Weighted clusters for the spin-3/2 bilinear-biquadratic model on the fluorite net, b = −1

Spins 3/2 sit on the infinite fluorite net (eight- and four-coordinated sites). Its 3D cell has three sites (A, B1, B2), and B1(1,0,0) is B1 shifted by (1,0,0) cells. Each cell's eight bonds are equivalent, with J = 1: A–B1, A–B1(1,0,0), A–B1(0,1,0), A–B1(0,0,−1), A–B2, A–B2(0,1,0), A–B2(−1,1,0), A–B2(0,1,1).
H = Σ J [Sᵢ·Sⱼ + b (Sᵢ·Sⱼ)²] counts each bond once, with b = −1 and ħ = 1. Bound the ground-state energy per site, e.

Bounds are rounded outwards (lower ones down, upper ones up), and a tiny safety margin can shift even round values. Gaps and percentages come from the printed numbers.

Let c be the mean of ⟨S·S⟩ over the bonds and q that of ⟨(S·S)²⟩ over the bonds. Then e = (8/3)c − (8/3)q. One bond has S·S = −15/4, −11/4, −3/4, 9/4 at total spin 0, 1, 2, 3, with levels −17.8125, −10.3125, −1.3125, −2.8125. Term by term, e ≥ −(8/3) × 17.8125 = −47.5000.

Any state bounds e from above. These repeat a unit along the given cell vectors, perhaps with commuting or disjoint gates on top, so that interval arithmetic can evaluate them on the infinite lattice.
optimized unit | repeated by | e ≤
three unentangled spins | (1,0,0) (0,1,0) (0,0,1) | −25.5 + 10⁻⁶
three 8-site clusters | (2,0,2) (1,−1,−1) (0,2,0) | −26.2352
three 8-site clusters joined by eight 2-site gates | (2,0,2) (1,−1,−1) (0,2,0) | −26.4366

For Anderson's cluster bound, spread one cell's total couplings, 8 for c and −8 for q, over the matching terms in a cluster, to make an operator W. Averaged over its symmetry copies, ⟨W⟩ = 3e in the ground state, so e ≥ λ/3 for its lowest eigenvalue λ. The weights can be tuned, and other terms added with weights that cancel over equivalent places, since neither changes that average. These are five of 15 clusters tried with tuned weights, each the best trade-off of bound and simplicity in its size range, except II, picked as a weaker contrast:
I, A with three of its eight neighbours: A, B1(1,0,0), B1(0,1,0), B1(0,0,−1)
II, a square: A, B1, A(0,−1,0), B2
III, B1 with its four neighbours: B1, A, A(−1,0,0), A(0,−1,0), A(0,0,1)
IV, A with five of its eight neighbours: A, B1, B2(0,1,0), B1(1,0,0), B1(0,1,0), B1(0,0,−1)
V, a square with four of its 16 neighbours: A, B1, A(0,−1,0), B2, A(−1,0,0), A(0,0,1), A(1,−1,0), A(0,−1,−1)

The table has certified lower bounds on e, with the number of free weights in brackets. The gap is from a row's best bound to the best trial state's energy, relative to 13.9366, that state's depth below the infinite-temperature energy −12.5.
cluster | sites | bonds | equal weights | tuned weights | added pair terms | added four-site terms | gap | seconds
I | 4 | 3 | −31.5948 | none free | none free | none free | 37% | <0.1
II | 4 | 4 | −35.0499 | none free | none free | none free | 62% | <0.1
III | 5 | 4 | −29.9851 | none free | none free | none free | 25% | <0.1
IV | 6 | 5 | −29.0513 | −29.0513 (4) | −29.0513 (6) | −29.0513 (8) | 19% | 0.2
V | 8 | 8 | −29.7383 | −29.7025 (2) | −29.4383 (6) | not run | 22% | 5
The 6 sites of IV beat the 8 of V by 0.387.

Number the sites of IV from 1 to 6. Equal weights put 1.6 for c on 1–2, 1–3, 1–4, 1–5, 1–6; −1.6 for q on 1–2, 1–3, 1–4, 1–5, 1–6. For total Sᶻ = 4, 5, 6, 7, 8, W's lowest levels are −87.1539, −87.1539, −87.1539, −45.8869, −22.5000, and no other sector goes below the least of them. Interval Cholesky factorization proves W ≥ −87.1539, so e ≥ −29.0513.

So −29.0513 ≤ e ≤ −26.4366, which is 0.9366 to 3.5513 below the unentangled state's −25.5.
uncertified mean | optimum of cluster IV | best trial state | difference × coefficient in e
c | −2.4766 | −2.3030 | 0.4629
q | 8.4177 | 7.6108 | 2.1517
The last column adds up to 2.6146, which differs from cluster IV's gap of 2.6147 owing to rounding.

Retuning cluster IV, without added terms, at other values of b gives these bounds, beside its uncertified means:
b | e ≥ | c | q
−1.75 | −45.9163 | −2.44 | 8.44
−1.5 | −40.2895 | −2.45 | 8.44
−1.25 | −34.6672 | −2.46 | 8.43
−0.75 | −23.4452 | −2.49 | 8.40
−0.5 | −17.8549 | −2.51 | 8.37
0 | −6.8001 | −2.55 | 8.15
Used as a trial state at another b, the original ground state has energy e + ((8/3)q)(b + 1), which can't be below that row's bound. Since e ≤ −26.4366, b = 0 gives q ≥ (−6.8001 + 26.4366)/(8/3) ≥ 7.363 and b = −1.75 gives q ≤ (−45.9163 + 26.4366)/(−2) ≤ 9.740.